Local-energy lower bounds in the S sector of charges −2, −1, +2 with masses 1, 1, 3

Particles 1, 2 and 3 have charges −2, −1, +2 and masses 1, 1, 3, and move in continuous space. With ħ = 1,
H = p₁²/2 + p₂²/2 + p₃²/6 − 4/r₁ − 2/r₂ + 2/r₁₂,
where r₁ and r₂ are measured from particle 3 and p₃ = −p₁ − p₂.
The S sector has L = 0 and even parity. Its continuum starts at E∞ = −6, the 1s energy of the pair (1, 3), whose reduced mass is 0.75. Bound the bottom E₁ of its spectrum from below without knowing any higher level, with gaps relative to |E∞|.

Bounds are rounded outwards (lower ones down, upper ones up). Gaps come from the printed numbers, as does the final percentage, which is rounded up.

Barta's inequality. Take φ = exp(−S), which needn't be normalizable. Writing ψ = φf gives ⟨H⟩ = ∫ |φ|² Σᵢ|∇ᵢf|²/(2mᵢ) + ⟨Hφ/φ⟩, so E₁ is at least the infimum of the local energy Hφ/φ = V + Σᵢ(ΔᵢS − |∇ᵢS|²)/(2mᵢ). The poles of the potential V cancel if S's slope in each distance is exactly that pair's reduced mass times its attraction, here 0.75 × 4, 0.75 × 2 and −0.5 × 2. That gives S₀ = 3r₁ + 1.5r₂ − r₁₂ and, with θᵢ the angle at particle i,
Hφ/φ = −8.5 + 3 cos θ₁ + 1.5 cos θ₂ − 1.5 cos θ₃.
This is least on a straight line, since a stationary triangle would need all three cosines' coefficients to share a strict sign. With particle 1, 2 or 3 in the middle it is −11.5, −8.5 or −2.5, so E₁ ≥ −11.5. Dropping the repulsion and p₃² gives −10, which is better. From above, 140 Hylleraas terms reach only −5.9999131, so the bound is E₁ ≤ E∞ ≤ −6.0000000.

Cubic corrections. Take S = S₀ + P/(ℓ² + r₁² + r₂²) with ℓ = 0.7, where the cubic P leaves those slopes unchanged wherever two particles meet. Hφ/φ is concave in P, so the best P solves a convex problem. Its terms were dropped one at a time, always the one least missed on a sample of triangles. The table admits them in the reverse order, and gives the best bound so far:
term added | E₁ ≥ | gap/|E∞|
r₂(r₁² − r₁₂²) | −11.5 | 0.92
r₁₂² | −9.66 | 0.61
r₁³ | −8.08 | 0.35
[r₁r₂(r₁ + r₂ − r₁₂) + r₁₂(r₁² + r₂²)/2] | −7.92 | 0.32
r₁₂³ | −7.91 | 0.32
r₂³ | −7.77 | 0.30
r₁(r₂² − r₁₂²) | −7.16 | 0.19
r₁² | −6.909 | 0.15
r₂² | −6.766 | 0.13
r₁₂(r₁² − r₂²) | −6.733 | 0.12
With all the terms, ℓ = 0.3 gives −6.871, ℓ = 2 gives −7.27 and ℓ = 6 gives −8.98.

Certificates. Clearing denominators turns Hφ/φ − E into a polynomial of degree 11, and its Bernstein coefficients are checked to be nonnegative on boxes of size and shape that cover all triangles, however large. With P's coefficients rounded, which can cost a little,
P = 0.4r₁₂² − 0.7r₂(r₁² − r₁₂²) proves E₁ ≥ −9.67;
P = 0.4r₁₂² − 0.59r₁³ − 0.44r₂(r₁² − r₁₂²) proves E₁ ≥ −8.11;
P = 0.643r₁² + 0.401r₂² + 0.188r₁₂² − 1.32r₁³ − 0.667r₂³ − 0.438r₁₂³ − 0.723r₁(r₂² − r₁₂²) − 0.992r₂(r₁² − r₁₂²) + 0.933[r₁r₂(r₁ + r₂ − r₁₂) + r₁₂(r₁² + r₂²)/2] proves E₁ ≥ −6.771. On a few triangles, the local energy of S₀ compares as follows with that for the last P, whose three parts use the unrounded slopes:
r₁, r₂, r₁₂ | Hφ/φ for S₀ | S's three slopes | V | terms linear in S | quadratic term | Hφ/φ
0.2, 0.4, 0.2 | −11.50 | 3.11, 1.54, −0.626 | −15.00 | 20.12 | −10.97 | −5.85
0.2, 0.4, 0.4 | −6.81 | 3.12, 1.65, −0.432 | −20.00 | 24.02 | −7.97 | −3.95
0.2, 0.4, 0.6 | −2.50 | 3.21, 1.85, −0.390 | −21.67 | 26.47 | −5.34 | −0.54
0.2, 1, 0.8 | −11.50 | 2.99, 1.02, 0.0307 | −19.500 | 21.071 | −7.596 | −6.025
0.4, 0.2, 0.2 | −8.50 | 2.82, 1.61, −0.657 | −10.00 | 13.40 | −8.18 | −4.78
0.4, 0.6, 0.8 | −4.75 | 2.83, 1.52, −0.115 | −10.83 | 10.93 | −6.16 | −6.06
0.6, 0.8, 1 | −5.50 | 2.48, 1.32, 0.0305 | −7.17 | 6.18 | −5.32 | −6.31
1, 0.4, 0.8 | −7.17 | 1.85, 1.65, −0.140 | −6.50 | 7.27 | −4.61 | −3.84

What holds the cubic bound down at ℓ = 0.7. The dual optimum (uncertified) is a distribution over the triangles where Hφ/φ is least. Each row merges nearby triangles and shows the heaviest:
weight | r₁, r₂, r₁₂
57% | 0.49, 1.08, 1.35
14% | infinitely large, as ≈ 0 : 1.00 : 1.00 (flat)
13% | 0.311, 0.335, 0.024 (flat)
11% | infinitely large, as 1.00 : 1.00 : ≈ 0 (flat)
3% | ≈ 0, 0.869, 0.869 (flat)
2% | 0.702, ≈ 0, 0.702 (flat)
< 1% | all others

Higher degrees. Take S = S₀ + P/(ℓ² + r₁² + r₂²)ⁿ, with P of degree 2n + 1 and ℓ from a coarse scan:
n | coefficients | ℓ | E₁ ≥ | gap/|E∞| | seconds
1 | 10 | 0.7 | −6.733 | 0.12 | 2
2 | 40 | 1 | −6.0129 | 0.0022 | 10
3 | 98 | 0.7 | −6.0000602 | 1.0e-5 | 80
At n = 3 the search stopped at its tolerance, 1e-5 of the energy.
So −6.0000602 ≤ E₁ ≤ −6.0000000. That doesn't decide whether particle 2 binds, but any binding is under 0.0011% of |E∞|.